Bose–Hubbard model on the hexagonal close-packed lattice at fixed chemical potential: moment bootstrap

Each site of the infinite hexagonal close-packed lattice holds any number of bosons, n = b†b. A site has 6 in-plane bonds and 6 interlayer bonds.
H = −Σ_in-plane (b_i†b_j + h.c.) − Σ_interlayer (b_i†b_j + h.c.) + 50 Σ n_i(n_i − 1) − 20 Σ n_i.
Bound e, the lowest energy per site over all particle numbers.

Bounds and proved ranges are rounded outwards (lower ends down, upper ends up). Gaps come from the rounded bounds.

For a first lower bound, dropping (b_i − b_j)†(b_i − b_j) ≥ 0 from every bond leaves 50n(n − 1) − 32n on each site. For n = 0, 1, 2, … this convex function starts 0, −32, 36, 204, so e ≥ −32.

Trial states give the upper bounds −20 from mean-field theory, which has n = 1; −20.063 from a product of clusters of 4 sites. A pair gas starts from n = 1 everywhere, with energy −20. Exciting a bond to the normalized first-order correction to its two sites costs Δ = 100, with matrix element τ = 2 on in-plane and interlayer bonds. Let ψ be the square root of a distribution that excites disjoint bonds with weight y² each, y = 0.02. As ψ ≥ 0 and no off-diagonal element of H is positive, other hops can be dropped, and a bond that is excited with probability w adds at most w(Δ − 2τ/y). The monomer–dimer recursion gives w ≥ 0.0003963. With 3 and 3 bonds per site that adds at most −0.237, so e ≤ −20.237.

The bootstrap works with the moments of a large periodic lattice's ground state, which stays a ground state when averaged over the space group, complex conjugation and the global phase. Let 1 be a neighbour of site 0 across an in-plane bond and 2 be a neighbour across an interlayer bond, and average over the choices. Then
e = −20⟨n⟩ + 50⟨b†²b²⟩ − 6⟨b₀†b₁⟩ − 6⟨b₀†b₂⟩.
Minimizing this under constraints that the ground state obeys gives a lower bound. For any operators O, the matrix ⟨O†O′⟩ is positive (positivity), and ⟨[H, O]⟩ = 0 (stationarity). As no O can lower the energy, the matrix G(O, O′) = ½⟨O†[H, O′] + O′†[H, O]⟩ is positive too (stability). For example,
G(b, b) = 20⟨n⟩ − 100⟨b†²b²⟩ + 6⟨b₀†b₁⟩ + 6⟨b₀†b₂⟩
G(b†, b†) = −20 + 180⟨n⟩ + 100⟨b†²b²⟩ − 6⟨b₀†b₁⟩ − 6⟨b₀†b₂⟩
G(n, n) = 6⟨b₀†b₁⟩ + 6⟨b₀†b₂⟩
G(b², b²) = −60⟨b†²b²⟩ − 200⟨b†³b³⟩ + 12⟨b₀†²b₀b₁⟩ + 12⟨b₀†²b₀b₂⟩
G(b†b², b†b²) = −80⟨b†²b²⟩ − 280⟨b†³b³⟩ − 100⟨b†⁴b⁴⟩ + 12⟨b₀†²b₀b₁⟩ + 12⟨b₀†²b₀b₂⟩ + 6⟨b₀†³b₀²b₁⟩ + 6⟨b₀†³b₀²b₂⟩
G(b†², b†²) = 120 + 1440⟨n⟩ + 1260⟨b†²b²⟩ + 200⟨b†³b³⟩ − 24⟨b₀†b₁⟩ − 24⟨b₀†b₂⟩ − 12⟨b₀†²b₀b₁⟩ − 12⟨b₀†²b₀b₂⟩
G(b, b†b²) = −80⟨b†²b²⟩ − 100⟨b†³b³⟩ + 6⟨b₀†²b₀b₁⟩ + 6⟨b₀†²b₀b₂⟩

The first rung is positivity for the operators 1, b₀², b₀³, and b, b† and n on site 0 and its 12 neighbours. Later rungs add stationarity and stability, which grow with the moments in use, and these groups of operators with their adjoints (not counting any that the first rung has):
hops (24 operators): b_i†b_j, n_j on bonds at site 0
cubics (122 operators): b_i, n_i b_i, n_i b_j, b_i†b_j² on the hops' bonds
pairs (49 operators): b_i², b_i b_j there
quartics (73 operators): b_i†²b_i², b_i†²b_i b_j, n_i n_j there
integers: ⟨O†(n₀ − m)(n₀ − m − 1)O′⟩ is positive, for m = 0…3 and O of degree 2 or less
Each dual certificate is checked in interval arithmetic. Its residual is controlled by a priori bounds ⟨b†ᵏbᵏ⟩ ≤ 1.4, 0.43, 0.11, 0.038, … for k = 1, 2, …, which follow from G(bᵏ, bᵏ) ≥ 0.

Each row keeps the earlier constraints. Where there was a choice, the first column shows the gap that each candidate would leave, and the best was taken. Gaps to −20.237 are relative to the size of the best trial state's retained hopping energy, which is 0.476.
gap if added | added | moments | largest matrix | e ≥ | gap | seconds (other candidates excluded)
– | first rung | 19 | 14 | −32.001 | 2471% | 0.04
– | stationarity and stability | 38 | 14 | −32.001 | 2471% | 0.04
hops 587%, cubics 54%, pairs 2407%, quartics 2097%, integers 2463%* | cubics | 226 | 74 | −20.492 | 54% | 0.4
hops 54%, pairs 47%, quartics 54%, integers 38% | integers | 445 | 74 | −20.420 | 38% | 1
hops 38%*, pairs 38%*, quartics 38% | quartics | 582 | 87 | −20.420 | 38% | 2
hops 35%, pairs 38% | hops | 3135 | 111 | −20.405 | 35% | 95
– | pairs | 3135 | 111 | −20.404 | 35% | 90
The last rung has 138 stationarity equations. Its gap is 276% without stability, 50% without cubics, 38%* without quartics, 38% without hops, 37% without integers, 36% without stationarity and still 35% without pairs. An asterisk means that the solver stalled short of the optimum, and the entry is the best that was certified with those constraints or some of them.

Some optimal moments of the first and last rungs follow. They are uncertified, and quantities at an optimum use their unrounded values. Extremizing a moment on the last rung, with the energy held below the best trial state's, proves a range for it. A dash marks a first-rung moment that isn't in e, or a range that wasn't calculated.
moment | first rung | last rung | proved range
⟨n⟩ | 1.000 | 0.997 | 0.961 to 1.001
⟨b†²b²⟩ | 0.000 | 0.013 | 0.004 to 0.016
⟨b₀†b₁⟩ | 1.00 | 0.09 | 0.03 to 0.15
⟨b₀†b₂⟩ | 1.000 | 0.091 | –
⟨n₀n₁⟩ | – | 0.993 | –
⟨b†³b³⟩ | – | 0.00004 | –
At the last optimum, G(b, b†b²)² ≤ G(b, b) G(b†b², b†b²) reads 0.471² ≤ 19.8 × 0.0804. The bounds leave open whether the density is exactly 1. In all, −20.404 ≤ e ≤ −20.237. Fitted to the last rung's moments, the operator A ≈ b₀ + 3.05n₀b₀ + 0.56 Σ_in-plane b_j + 0.6 Σ_interlayer b_j + 0.091n₀ Σ_in-plane b_j + 0.071n₀ Σ_interlayer b_j − 3.34 Σ_in-plane n_j b_j − 2.75 Σ_interlayer n_j b_j has ⟨A†A⟩ = 0.029 before rounding, against 1.0 for its first term alone, so its square is a nearly tight constraint.

With stationarity, stability, cubics, integers and quartics added, at other chemical potentials:
coefficient of Σ n | e ≥ | trial state's e | ⟨n⟩
5 | −1.49 | −1.21 | 0.25 to 0.47
−45 | −45.40 | −45.23 | 0.993 to 1.004
−70 | −70.40 | −70.23 | 0.996 to 1.052